Ground-state bootstrap of a triangle of quartic oscillators

On the whole of ℝ³, with ħ = 1, H = ½(p_x² + p_y² + p_z²) + V and
  V = 0.25(x⁴ + y⁴ + z⁴) + 0.1[(x − y)⁴ + (x − z)⁴ + (y − z)⁴].
Bound the ground energy E₀ on both sides.

Bounds, including derived ones, are rounded outwards (lower ones down, upper ones up). Widths, growth factors and percentages come from the printed numbers, and keep two significant digits.

Expanded, V = 0.45x⁴ − 0.4x³y − 0.4x³z + 0.6x²y² + 0.6x²z² − 0.4xy³ − 0.4xz³ + 0.45y⁴ − 0.4y³z + 0.6y²z² − 0.4yz³ + 0.45z⁴. The ground state is invariant under (x, y, z) → (−x, −y, −z), (y, z) → (z, y) and (x, y) → (y, x). The partial derivatives of V are
  V_x = 1.8x³ − 1.2x²y − 1.2x²z + 1.2xy² + 1.2xz² − 0.4y³ − 0.4z³
  V_y = −0.4x³ + 1.2x²y − 1.2xy² + 1.8y³ − 1.2y²z + 1.2yz² − 0.4z³
  V_z = −0.4x³ + 1.2x²z − 1.2xz² − 0.4y³ + 1.2y²z − 1.2yz² + 1.8z³
Stationarity, ⟨[H, O]⟩ = 0, gives
  O = xp_x: ⟨p_x²⟩ = 1.8⟨x⁴⟩ − 1.2⟨x³y⟩ − 1.2⟨x³z⟩ + 1.2⟨x²y²⟩ + 1.2⟨x²z²⟩ − 0.4⟨xy³⟩ − 0.4⟨xz³⟩
So E₀ = ⟨ε⟩, with ε = 1.35x⁴ − 1.2x³y − 1.2x³z + 1.8x²y² + 1.8x²z² − 1.2xy³ − 1.2xz³ + 1.35y⁴ − 1.2y³z + 1.8y²z² − 1.2yz³ + 1.35z⁴.

Every state has ⟨O†O⟩ ≥ 0, and the ground state also has ⟨O†[H, O]⟩ ≥ 0, as O cannot lower its energy. For O = ∂_x + W, with a polynomial W, these are ⟨P⟩ ≥ 0 and ⟨N⟩ ≥ 0, where
  P = xV_x + W² − W_x, N = ½V_xx − 2WV_x + 0.5|∇W|², and likewise in the other variables.

From below:
  O = ∂_x + 1.2x − 0.2y − 0.2z: P₁ = 1.8x⁴ − 1.2x³y − 1.2x³z + 1.2x²y² + 1.2x²z² − 0.4xy³ − 0.4xz³ + 1.44x² − 0.48xy − 0.48xz + 0.04y² + 0.08yz + 0.04z² − 1.2
  O = ∂_y − 0.2x + 1.2y − 0.2z: P₂ = −0.4x³y + 1.2x²y² − 1.2xy³ + 1.8y⁴ − 1.2y³z + 1.2y²z² − 0.4yz³ + 0.04x² − 0.48xy + 0.08xz + 1.44y² − 0.48yz + 0.04z² − 1.2
  O = ∂_z − 0.2x − 0.2y + 1.2z: P₃ = −0.4x³z + 1.2x²z² − 1.2xz³ − 0.4y³z + 1.2y²z² − 1.2yz³ + 1.8z⁴ + 0.04x² + 0.08xy − 0.48xz + 0.04y² − 0.48yz + 1.44z² − 1.2
  ε − 0.5P₁ − 0.5P₂ − 0.5P₃ = 0.45x⁴ − 0.4x³y − 0.4x³z + 0.6x²y² + 0.6x²z² − 0.4xy³ − 0.4xz³ + 0.45y⁴ − 0.4y³z + 0.6y²z² − 0.4yz³ + 0.45z⁴ − 0.76x² + 0.44xy + 0.44xz − 0.76y² + 0.44yz − 0.76z² + 1.8
This equals 1.3 + vᵀGv, where the positive pivots of G's Gaussian elimination show that it is a sum of squares:
  v = (z², yz, y², xz, xy, x², 1), G = [0.45, −0.2, 0.22, −0.2, −0.11, 0.22, −0.38; −0.2, 0.16, −0.2, 0.11, 0.11, −0.11, 0.22; 0.22, −0.2, 0.45, −0.11, −0.2, 0.22, −0.38; −0.2, 0.11, −0.11, 0.16, 0.11, −0.2, 0.22; −0.11, 0.11, −0.2, 0.11, 0.16, −0.2, 0.22; 0.22, −0.11, 0.22, −0.2, −0.2, 0.45, −0.38; −0.38, 0.22, −0.38, 0.22, 0.22, −0.38, 0.5], pivots ≈ 0.45, 0.071, 0.20, 0.063, 0.026, 0.088, 0.013
Hence E₀ ≥ 1.3.

From above:
  O = ∂_x + 2x − 0.1y − 0.1z: N₄ = −7.2x⁴ + 5.16x³y + 5.16x³z − 5.04x²y² − 0.48x²yz − 5.04x²z² + 1.84xy³ + 0.24xy²z + 0.24xyz² + 1.84xz³ − 0.08y⁴ − 0.08y³z − 0.08yz³ − 0.08z⁴ + 2.7x² − 1.2xy − 1.2xz + 0.6y² + 0.6z² + 2.01
  O = ∂_y − 0.1x + 2y − 0.1z: N₅ = −0.08x⁴ + 1.84x³y − 0.08x³z − 5.04x²y² + 0.24x²yz + 5.16xy³ − 0.48xy²z + 0.24xyz² − 0.08xz³ − 7.2y⁴ + 5.16y³z − 5.04y²z² + 1.84yz³ − 0.08z⁴ + 0.6x² − 1.2xy + 2.7y² − 1.2yz + 0.6z² + 2.01
  O = ∂_z − 0.1x − 0.1y + 2z: N₆ = −0.08x⁴ − 0.08x³y + 1.84x³z + 0.24x²yz − 5.04x²z² − 0.08xy³ + 0.24xy²z − 0.48xyz² + 5.16xz³ − 0.08y⁴ + 1.84y³z − 5.04y²z² + 5.16yz³ − 7.2z⁴ + 0.6x² − 1.2xz + 0.6y² − 1.2yz + 2.7z² + 2.01
  −ε − 0.25N₄ − 0.25N₅ − 0.25N₆ = 0.49x⁴ − 0.53x³y − 0.53x³z + 0.72x²y² + 0.72x²z² − 0.53xy³ − 0.53xz³ + 0.49y⁴ − 0.53y³z + 0.72y²z² − 0.53yz³ + 0.49z⁴ − 0.975x² + 0.6xy + 0.6xz − 0.975y² + 0.6yz − 0.975z² − 1.5075
This equals −2.25 + vᵀGv:
  v = (z², yz, y², xz, xy, x², 1), G = [0.49, −0.265, 0.247, −0.265, −0.078, 0.247, −0.4875; −0.265, 0.226, −0.265, 0.078, 0.0782, −0.078, 0.3; 0.247, −0.265, 0.49, −0.0782, −0.265, 0.247, −0.4875; −0.265, 0.078, −0.0782, 0.226, 0.078, −0.265, 0.3; −0.078, 0.0782, −0.265, 0.078, 0.226, −0.265, 0.3; 0.247, −0.078, 0.247, −0.265, −0.265, 0.49, −0.4875; −0.4875, 0.3, −0.4875, 0.3, 0.3, −0.4875, 0.7425], pivots ≈ 0.49, 0.083, 0.16, 0.016, 0.0075, 0.0082, 0.017
Hence E₀ ≤ 2.25.

Give weight 1 to x, y and z and weight 2 to each momentum. Both conditions, for all O up to a total weight, and stationarity, for products of two such O, form a semidefinite program in the moments. Its least and greatest ⟨H⟩ bound E₀, and its duals are checked exactly. The width between the bounds is relative to the zero-point energy, E₀ − min V ≈ 1.68.

constraints | free moments | lower | upper | width | seconds
⟨V⟩ with position moments only | 6 | 0 | none | — | 0.04
weight 2, without ⟨O†[H, O]⟩ ≥ 0 | 6 | 1.33 | none | — | 0.04
weight 2 (13 operators) | 6 | 1.33 | 2.19 | 0.51 | 0.06
weight 3 (32 operators) | 15 | 1.6799 | 1.721 | 0.024 | 0.1
weight 4 (71 operators) | 29 | 1.682609 | 1.68310 | 2.9×10⁻⁴ | 0.6
weight 5 (140 operators) | 54 | 1.68262341 | 1.68262395 | 3.2×10⁻⁷ | 3

Trial states give E₀ ≤ 1.754 (Hartree product) and E₀ ≤ 1.68262345 (24 oscillator states a variable). The bootstrap's upper bound passes the first at weight 3.

With constraints left out at weight 4, each bound's distance from the opposite end of the best interval, [1.68262341, 1.68262345], grows by the factor in brackets:

restriction | lower | upper
momenta appear in no product | 1.6740 (×600) | 2.14 (×960)
no product of two momenta | 1.68250 (×8.5) | 1.68315 (×1.1)
⟨O†O⟩ only without momenta | 1.42 (×18000) | 1.736 (×110)
⟨O†[H, O]⟩ ≥ 0 only to weight 3, stationarity kept | 1.6799 (×190) | 1.721 (×81)
⟨O†O⟩ only to weight 3 | 1.6803 (×160) | 1.6923 (×20)

The same constraints bound other means. The further columns are uncertified.

mean of | certified at weight 4 | a loose optimum at weight 2, without ⟨O†[H, O]⟩ ≥ 0 | Hartree product state
x² | [0.36126, 0.36172] | 0.4410 | 0.32
xy | [0.06854, 0.06890] | 0.071 | 0 within 10⁻⁴
x⁴ | [0.36359, 0.36407] | 0.2637 | 0.29
p_x² | [0.74782, 0.74805] | 0.59 | 0.78

The loose optimum has ⟨x⁴⟩/⟨x²⟩² = 1.36, while the true ratio is in [2.778, 2.790]. The covariance of x and y is in [0.06854, 0.06890], so they are correlated. A Gaussian with variances 0.32, 0.32 and 0.32 gives E₀ ≤ 1.7710, above the best upper bound by 5.3% of the zero-point energy.